Three protons and five neutrons in the 0g9/2 shell with a delta force: bounds on the lowest T = 1 level

Three protons and five neutrons occupy one j = 9/2 orbit, a finite basis of 20 states, as in the simplest model of ⁸⁸Tc on a ⁸⁰Zr core. In MeV,
H = −2 n₀ − 0.52 n₁ − 0.48 n₂ − 0.22 n₃ − 0.25 n₄ − 0.18 n₅ − 0.15 n₆ − 0.2 n₇ − 0.08 n₈ − 0.36 n₉,
where n_J counts the pairs of angular momentum J = 0, …, 9 (isospin 1 for even J, 0 for odd). The pair energies are those of an attractive contact force whose spin-triplet strength is 0.5 times its singlet strength, scaled and rounded. Bound E, the lowest of the 1,204 levels with isospin T = 1 and any total spin I.

Bounds are rounded outwards (lower ones down, upper ones up), and the certificate's collected terms down. Gaps and percentages come from the printed numbers.

⟨H⟩ depends only on the mean n_J ≥ 0, so minimizing it under any conditions that every state obeys bounds E from below. There are 8·7/2 = 28 pairs, so E ≥ 28·(−2) = −56. Written as a sum over pairs, T² fixes Y = n₀ + n₂ + n₄ + n₆ + n₈ at T(T + 1)/2 + 3·8·6/8 = 19. These sum rules give −42.68, at n₀ = 19 and n₁ = 9.

The square of the rank-k multipole operator (k = 1, …, 9) can't be negative. Recoupled into pairs, it is G_k = 8 + 2 Σ R_k(J) n_J ≥ 0, with R_k(J) = −10(−1)^J{9/2 9/2 J; 9/2 9/2 k} (a 6j symbol). The isovector one (k ≥ 1) is G′_k = 24 + 2 (Σ_(J even) − 3 Σ_(J odd)) R_k(J) n_J ≥ 0. The SO(5) quasi-spin Casimir gives n₀ = [(8 − v)(18 − v)/4 + t(t + 1) − 2]/10 at seniority v and reduced isospin t. State counting allows (v, t) = (2, 1), (2, 0), (4, 2), (4, 1) and (6, 2), with n₀ = 12/5, 11/5, 9/5, 7/5 and 1, and three more, down to 0, so n₀ ≤ 12/5.

Of these 19 inequalities the minimum violates eight. Each step imposes the violated one that raises the bound most. Only the closest runners-up are named, and bounds come from the unrounded minima.
1. Imposing n₀ ≤ 12/5 gives E ≥ −17.45, at n₀ = 12/5, n₁ = 9 and n₂ = 83/5. In its place, G₃ (which was −44) would give −25.99, G₅ (which was −37) would give −27.07 and G′₉ (which was −58) would give −28.16.
2. G₁ = 8 − (198 n₀ + 190 n₁ + 174 n₂ + 150 n₃ + 118 n₄ + 78 n₅ + 30 n₆ − 26 n₇ − 90 n₈ − 162 n₉)/99 is −43.2 there. Imposing G₁ ≥ 0 gives E ≥ −14.33, at n₀ = 12/5, n₂ = 681/55, n₈ = 232/55 and n₉ = 9. In its place, G₃ (which was −22) would give −15.54, G′₉ (which was −43) would give −16.05 and G₈ (which was −1.4) would give −17.23.
3. G₉ = 8 − (92378 n₀ − 75582 n₁ + 50388 n₂ − 27132 n₃ + 11628 n₄ − 3876 n₅ + 969 n₆ − 171 n₇ + 19 n₈ − n₉)/46189 is −10.3 there. Imposing G₉ ≥ 0 gives E ≥ −13.08, at n₀ = 12/5, n₁ ≈ 3.336, n₂ ≈ 7.934, n₈ ≈ 8.666 and n₉ ≈ 5.664. In its place, G′₁ (which was −43) would give −13.20.
4. G₃ = 8 − (6006 n₀ + 4550 n₁ + 2093 n₂ − 555 n₃ − 2429 n₄ − 2709 n₅ − 1120 n₆ + 1568 n₇ + 2940 n₈ − 1764 n₉)/3003 is −12.5 there. Imposing G₃ ≥ 0 gives E ≥ −12.66, at n₀ = 12/5, n₁ ≈ 2.13, n₂ ≈ 5.98, n₆ ≈ 7.81, n₈ ≈ 2.80 and n₉ ≈ 6.87. In its place, G′₉ (which was −5.8) would give −12.76.
5. G′₁ = 24 − (198 n₀ − 570 n₁ + 174 n₂ − 450 n₃ + 118 n₄ − 234 n₅ + 30 n₆ + 78 n₇ − 90 n₈ + 486 n₉)/99 is −12.6 there. Imposing G′₁ ≥ 0 gives E ≥ −12.13, at n₀ = 12/5, n₁ ≈ 3.02, n₂ ≈ 3.99, n₆ ≈ 9.60, n₈ ≈ 3.00 and n₉ ≈ 5.98. In its place, G′₂ (which was −5.7) would give −12.61.
6. G′₂ = 24 + (66 n₀ − 174 n₁ + 43 n₂ − 69 n₃ + n₄ + 57 n₅ − 32 n₆ + 96 n₇ − 12 n₈ − 108 n₉)/33 is −11.9 there. Imposing G′₂ ≥ 0 gives E ≥ −12.01, at n₀ = 12/5, n₁ ≈ 2.49, n₂ ≈ 3.12, n₄ ≈ 6.65, n₅ ≈ 0.770, n₈ ≈ 6.83 and n₉ ≈ 5.74. In its place, G₅ (which was −0.13) would give −12.12.
7. G₅ = 8 − (858 n₀ + 338 n₁ − 247 n₂ − 387 n₃ − 17 n₄ + 339 n₅ + 104 n₆ − 376 n₇ + 204 n₈ − 36 n₉)/429 is −0.077 there. Imposing G₅ ≥ 0 gives E ≥ −12.01, at n₀ = 12/5, n₁ ≈ 2.47, n₂ ≈ 3.14, n₃ ≈ 0.0418, n₄ ≈ 6.63, n₅ ≈ 0.749, n₈ ≈ 6.83 and n₉ ≈ 5.74.
Now all 19 hold, and G₉ is no longer tight. For a certificate, subtract the conditions with rounded multipliers, collect terms, and give all 28 pairs the lowest coefficient:
H ≥ H − 1.228 (12/5 − n₀) − 0.1319 G₁ − 0.1113 G₃ − 0.05763 G′₁ − 0.01677 G′₂ − 0.04377 G₅ − 0.1907 (Y − 19)
≥ −3.4053 − 0.3071 n₀ − 0.3072 n₁ − 0.3071 n₂ − 0.3071 n₃ − 0.3071 n₄ − 0.3071 n₅ − 0.2980 n₆ − 0.2183 n₇ − 0.3072 n₈ − 0.3071 n₉
≥ −3.4053 − 28·0.3072 ≥ −12.01.
Leaving out one group at a time, the linear program falls to −14.36 without the odd-rank G_k, to −13.17 without seniority and to −12.66 without the G′_k, and can spare the even-rank G_k.

Trial states in this sector bound E from above. The best T = 1 vector in 1,810 determinants (0.2 s), with n_J ≈ 2.34, 0.52, 2.72, 1.03, 3.44, 1.82, 4.41, 2.62, 6.08, 3.01, gives E ≤ −10.42. The best vector's excess of 1.59 MeV over −12.01 comes from the certificate's terms (multiplier times value in the unrounded state), led by 0.05763·9.79 for G′₁ (35%), 0.01677·21.8 for G′₂ (23%), 0.0889·2.62 for n₇ (15%), 0.1113·1.34 for G₃ (9%) and 0.04377·2.70 for G₅ (7%). The other 11% is rounding and smaller terms.

For O of the form a†a†a† (T1) or a†a†a (T2), the three-body terms of O†O + OO† ≥ 0 cancel, which leaves 49 matrix conditions on the n_J, of size ≤ 10. Step 7 violates 30, above all T2 at rank 7/2 and isospin 1/2. That one implies −28 n₀ − 16 n₁ + 28 n₂ + 87 n₃ + 20 n₅ + 13 n₆ + 71 n₇ − 7 n₈ − 28 n₉ ≥ 0, where step 7 has −209, and this cut alone gives −11.92. With all 49, a minimum (uncertified) has n_J ≈ 2.40, 1.37, 3.38, 0.98, 3.89, 0.98, 3.33, 1.06, 6.00, 4.62.
conditions | E ≥ | gap | time
sum rules | −42.68 | 856% | <1 ms
linear program | −12.01 | 42% | 2 ms
+ T1 | −11.94 | 40% | 20 ms
+ T2 | −11.36 | 25% | 60 ms
Gaps to the upper bound are shares of the 3.77 MeV of binding below −6.65, the mean energy of all T = 1 states. So −11.36 ≤ E ≤ −10.42 MeV, with the lower bound from the T2 row, whose own certificate isn't printed.

For 8 nucleons, each isospin has its own value of Y, and so its own two lower bounds and upper bound:
T | levels | linear program | + T1, T2 | E ≤
0 | 782 | −13.63 | −12.66 | −12.64
1 | 1,204 | −12.01 | −11.36 | −10.42
2 | 518 | −12.26 | −11.29 | −11.22
3 | 83 | −9.33 | −8.86 | −8.00
4 | 5 | −7.99 | −7.98 | −7.97
This proves that T = 0 lies lowest, by at least 1.28 MeV.